Certified bond orders and charges of a seven-site cluster with eight bonds in the attractive Hubbard model

The seven sites have one orbital each, and the eight bonds are 1–2–…–7, 1–6 and 2–7. The Hamiltonian is H = −Σ tᵢⱼhᵢⱼ + U Σ nᵢ↑nᵢ↓, where hᵢⱼ = Σσ (c†ᵢσ cⱼσ + h.c.) hops along a bond. The hopping tᵢⱼ is 0.3 on 2–3 and 5–6, and 1 on the other bonds, with U = −4.

Consider the lowest state of this finite lattice model with four electrons and total spin S = Sᶻ = 0, or the equal mixture if there are several. We bound its expectation values of 10 local operators X, such as h₃₄, n₄, n₃↑n₃↓ and S₃·S₄. A bond's order is ⟨hᵢⱼ⟩/2.

Bounds are rounded outwards (lower ones down, upper ones up). Ratios and percentages come from the printed numbers.

The one-electron levels are ±2.043, ±1.385, ±0.300 and 0, so four free electrons close a shell below a gap of 1.085. Site by site, the frontier orbitals are (0.14, 0.10, −0.48, −0.69, −0.48, 0.10, 0.14) at −1.385 and (0, 0.50, 0.50, 0, −0.50, −0.50, 0) at −0.300. A Lanczos vector of spin 0 over 441 determinants shows that the lowest singlet has ⟨H⟩ ≤ −11.0666, against −10.1159 for the best determinant found, a correlation energy of 0.9507. So that singlet's ⟨X⟩ lies between the least and greatest values over all moments that obey its ceiling on ⟨H⟩, make ⟨A†B⟩ a positive semidefinite matrix, and have ⟨A†Z⟩ = 0 for Z = Σnᵢ − 4 and the total Sᶻ and S⁺. They are also invariant under spin rotations and the four permutations of the sites that preserve H. A and B run over 1, cᵢσ, nᵢ, nᵢ↑nᵢ↓, cᵢ↑cᵢ↓ and the spins Sᵢ and the families below, together with adjoints, spin-rotated images and i ↔ j.

level | added | moments | ⟨H⟩ ≥ | room under the ceiling | room/correlation energy | seconds for all X
1 | nᵢ↓cᵢ↑ on the 7 sites | 102 | −11.3282 | 0.2616 | 28% | 1.0
2 | c†ⱼ↓cᵢ↑cᵢ↓ on the 8 bonds; nᵢcⱼ↑ on the 8 bonds | 322 | −11.0867 | 0.0201 | 2.1% | 3.3
3 | c†ᵢσ cⱼσ′ and cᵢσ cⱼσ′ on the 8 bonds; c†ₖ↓cᵢ↑cᵢ↓ on the 9 pairs i, k two bonds apart; nᵢcₖ↑ on the 9 pairs i, k two bonds apart; Sᶻᵢcⱼ↑ + S⁻ᵢcⱼ↓ on the 8 bonds | 943 | −11.0683 | 0.0017 | 0.18% | 33
4 | stationarity conditions, ⟨[H, A†B]⟩ = 0, true of any eigenstate, for A and B of the form cᵢ↑ or nᵢ↓cᵢ↑ | 943 | −11.0681 | 0.0015 | 0.16% | 26

Each end of each interval on ⟨X⟩ has its own verified certificate.

X | free electrons | level 1 | level 2 | level 3 | level 4 | symmetry-averaged trial state
h₁₂ | 0.996 | [0.55, 0.99] | [0.728, 0.854] | [0.7668, 0.8020] | [0.7828, 0.7860] | 0.7849
h₂₃ | 0.088 | [−0.22, 0.64] | [0.036, 0.227] | [0.0656, 0.1129] | [0.0782, 0.0981] | 0.0825
h₃₄ | 1.409 | [0.44, 1.32] | [0.89, 1.12] | [1.0127, 1.0706] | [1.0380, 1.0444] | 1.0432
h₃₄ − h₂₃ | 1.321 | [0.02, 1.34] | [0.72, 1.04] | [0.9134, 0.9917] | [0.9413, 0.9656] | 0.9607
n₃ | 0.500 | [0.06, 0.87] | [0.27, 0.50] | [0.3520, 0.4140] | [0.3786, 0.3867] | 0.3816
n₄ | 1.000 | [0.23, 1.76] | [0.95, 1.41] | [1.1710, 1.2959] | [1.2263, 1.2434] | 1.2375
n₃↑n₃↓ | 0.062 | [0.00, 0.39] | [0.082, 0.190] | [0.1180, 0.1492] | [0.1312, 0.1354] | 0.1328
n₄↑n₄↓ | 0.250 | [0.04, 0.82] | [0.38, 0.61] | [0.4847, 0.5494] | [0.5135, 0.5218] | 0.5188
S₂·S₃ | −0.001 | [−0.18, 0.18] | [−0.13, 0.13] | [−0.0037, 0.0010] | [−0.0032, 0.0007] | −0.0011
S₃·S₄ | −0.186 | [−0.21, 0.21] | [−0.14, 0.14] | [−0.0794, −0.0696] | [−0.0748, −0.0741] | −0.0745

Level 1 proves that ⟨h₃₄⟩ > ⟨h₂₃⟩. Level 2 proves that the interaction raises ⟨n₃↑n₃↓⟩ and that the interaction raises ⟨S₃·S₄⟩. Subtracting level 4's intervals of h₃₄ and h₂₃ would give [0.9399, 0.9662], 1.08 times as wide as bounding the difference itself.

A worse trial state raises the ceiling. At level 3 the interval for h₂₃ then grows like this:

ceiling raised by | room | interval | width/√room
0 | 0.0017 | [0.0656, 0.1129] | 1.1
0.002 | 0.0037 | [0.0545, 0.1248] | 1.2
0.005 | 0.0067 | [0.0428, 0.1377] | 1.2
0.02 | 0.0217 | [0.0071, 0.1794] | 1.2

From the first row to the third, the width goes as the room to the power 0.51, near the ½ expected if the least energy at fixed ⟨X⟩ is quadratic in ⟨X⟩.